Heat-bath dynamics of the Blume–Emery–Griffiths chain

Each site of an infinite chain has a spin +, 0 or −. A configuration's weight has a factor 4 for each bond ++ or −− and 1/2 for each spin 0. At rate 1 each site is redrawn given all the others. Bound the generator's gap Δ in equilibrium.

All bounds are rounded outwards (lower ones down, upper ones up). The percentage width comes from the printed bounds, as does the percentage after “at least”, which is rounded down.

Minus the generator is H = Σhᵢ, with projectors hᵢ = 1 − (conditional average over site i). In each context, with a dot for that site, the odds of +:0:− are
32:1:2 in +·+
8:1:2 in +·0 0·+
8:1:8 in +·− −·+
2:1:2 in 0·0
2:1:8 in 0·− −·0
2:1:32 in −·−

Path coupling gives Δ ≥ κ if a one-site difference between two copies always heals faster, by κ, than it spreads. The difference heals at rate 1, and spreads at the total variation by which it shifts a neighbour's law. When the site beyond is +, 0, −, that is:
difference | either side | worst total
+/0 | 72/385, 18/55, 54/187 | 36/55
+/− | 264/595, 6/11, 264/595 | 12/11
0/− | 54/187, 18/55, 72/385 | 36/55
So κ = 1 − 12/11 = −1/11, which fails.

H² is H plus anticommutators, and only nearby ones can be negative. They obey {hᵢ,hⱼ} ≥ −c(hᵢ + hⱼ), with c the largest canonical correlation below 1 between the two sites, given the rest. The leading cases, one for each nonzero value:
context | joint weights | c²
+··+ | [[256,8,16], [8,1,2], [16,2,16]] | 0.180
+··0 | [[64,8,16], [2,1,2], [4,2,16]] | 0.233
+··− | [[64,8,64], [2,1,8], [4,2,64]] | 0.187
0··0 | [[16,2,4], [2,1,2], [4,2,16]] | (3025x − 36)(121x − 36) = 0, x = 36/121
So c ≤ 6/11: H² ≥ (1 − 2c)H has coefficient −1/11 and fails.

The transfer matrix on +, 0, − is [[8,1,2], [2,1,2], [2,1,8]]/2. From (x − 3)(2x² − 11x + 3) = 0 its top eigenvalue is (11 + √97)/4, with left vector (1, 0.2122, 1) and right (1, 0.4244, 1). Unrounded, these give P(++) = 0.367178, P(+0) = 0.019480, P(+−) = 0.091795, P(0+) = 0.019480, P(00) = 0.004134, P(0−) = 0.019480, P(−+) = 0.091795, P(−0) = 0.019480, P(−−) = 0.367178.

Upper bounds. A test function Σₓe^(ikx)uₓ gives Δ ≤ f/S, its Dirichlet form over its variance, per site. Below, [w] is 1 where the string w occurs and 0 elsewhere. For u = spin at k = 0, f sums probability × rate × |change|² over one direction of each move that contributes: +(0→+)+ 0.008806 × 32/35 × 1; +(0→+)0 0.001869 × 8/11 × 1; +(0→+)− 0.008806 × 8/17 × 1; +(−→+)+ 0.01761 × 32/35 × 4; +(−→+)0 0.003737 × 8/11 × 4; +(−→+)− 0.07045 × 8/17 × 4; +(−→0)+ 0.01761 × 1/35 × 1; +(−→0)0 0.003737 × 1/11 × 1; +(−→0)− 0.07045 × 1/17 × 1; 0(0→+)+ 0.001869 × 8/11 × 1; 0(0→+)0 0.0003966 × 2/5 × 1; 0(0→+)− 0.001869 × 2/11 × 1; 0(−→+)+ 0.003737 × 8/11 × 4; 0(−→+)0 0.0007931 × 2/5 × 4; 0(−→+)− 0.01495 × 2/11 × 4; 0(−→0)+ 0.003737 × 1/11 × 1; 0(−→0)0 0.0007931 × 1/5 × 1; 0(−→0)− 0.01495 × 1/11 × 1; −(0→+)+ 0.008806 × 8/17 × 1; −(0→+)0 0.001869 × 2/11 × 1; −(0→+)− 0.008806 × 2/35 × 1; −(−→+)+ 0.07045 × 8/17 × 4; −(−→+)0 0.01495 × 2/11 × 4; −(−→+)− 0.2818 × 2/35 × 4; −(−→0)+ 0.07045 × 1/17 × 1; −(−→0)0 0.01495 × 1/11 × 1; −(−→0)− 0.2818 × 1/35 × 1. S is the Fourier sum of the covariances at all distances, and both come from unrounded values. The best few distinct bounds from each length of string, with k the best multiple of π/2 or π/3 for each u:
u | mean | covariance at distance 0, 1, … | k | S | f | Δ ≤
spin | 0 | 0.957, 0.551, 0.317 | 0 | 3.55 | 0.480 | 0.136
[+] | 0.478 | 0.250, 0.138, 0.0793 | 0 | 0.900 | 0.130 | 0.145
[0] | 0.0431 | 0.0412, 0.00228, 0.000126 | 0 | 0.0461 | 0.0408 | 0.886
[+] − [0] | 0.435 | 0.332, 0.143, 0.0795 | 0 | 0.992 | 0.212 | 0.214
[++] | 0.367 | 0.232, 0.147, 0.0814 | 0 | 0.9091 | 0.1794 | 0.198
[+−] | 0.0918 | 0.0834, −0.00843, −0.00505 | π/3 | 0.08549 | 0.08076 | 0.945
[+++] | 0.282 | 0.202, 0.137, 0.0866 | 0 | 0.875 | 0.227 | 0.260
[++−] | 0.0704 | 0.0655, −0.00496, −0.00496 | π/3 | 0.0711 | 0.0705 | 0.992
Optimizing u on 2, 3, 4, 5 sites (6, 18, 54, 162 parameters, 0.1 s) gives Δ ≤ 0.1350, 0.1348, 0.1348, 0.1348 at k = 0.

Lower bounds. Let εₘ be the least nonzero level of m consecutive terms with the worst fixed boundary. Terms more than 1 apart commute, so their products are ≥ 0, and ‖h‖ ≤ 1. Squaring the block and adding its translates, as Knabe did, then gives Δ ≥ (mεₘ − 1)/(m − 1). Gosset and Mozgunov's weights j(m + 1 − j) on the terms give (35/32)(ε₅ − 1/7) at m = 5. A semidefinite program also finds a γ for which H² − γH splits into positive m-term pieces and positive distant products, so Δ ≥ γ.
m | largest matrix | εₘ ≥ | that boundary | Knabe | Gosset–Mozgunov | unknowns in the program | γ | seconds
2 | 9 | 5/11 | 0…0 | none | none | 27 | 0.1280 | 0.03
3 | 27 | 0.3082 | 0…0 | none | 0.0113 | 324 | 0.1330 | 0.1
4 | 81 | 0.2472 | 0…0 | none | 0.0561 | – | not run | 0.03
5 | 243 | 0.2149 | 0…0 | 0.0186 | 0.0787 | – | not run | 0.2

So 0.1330 ≤ Δ ≤ 0.1348, a width of 1.3% of the upper bound. The level ε₅ exceeds Δ by at least 59%.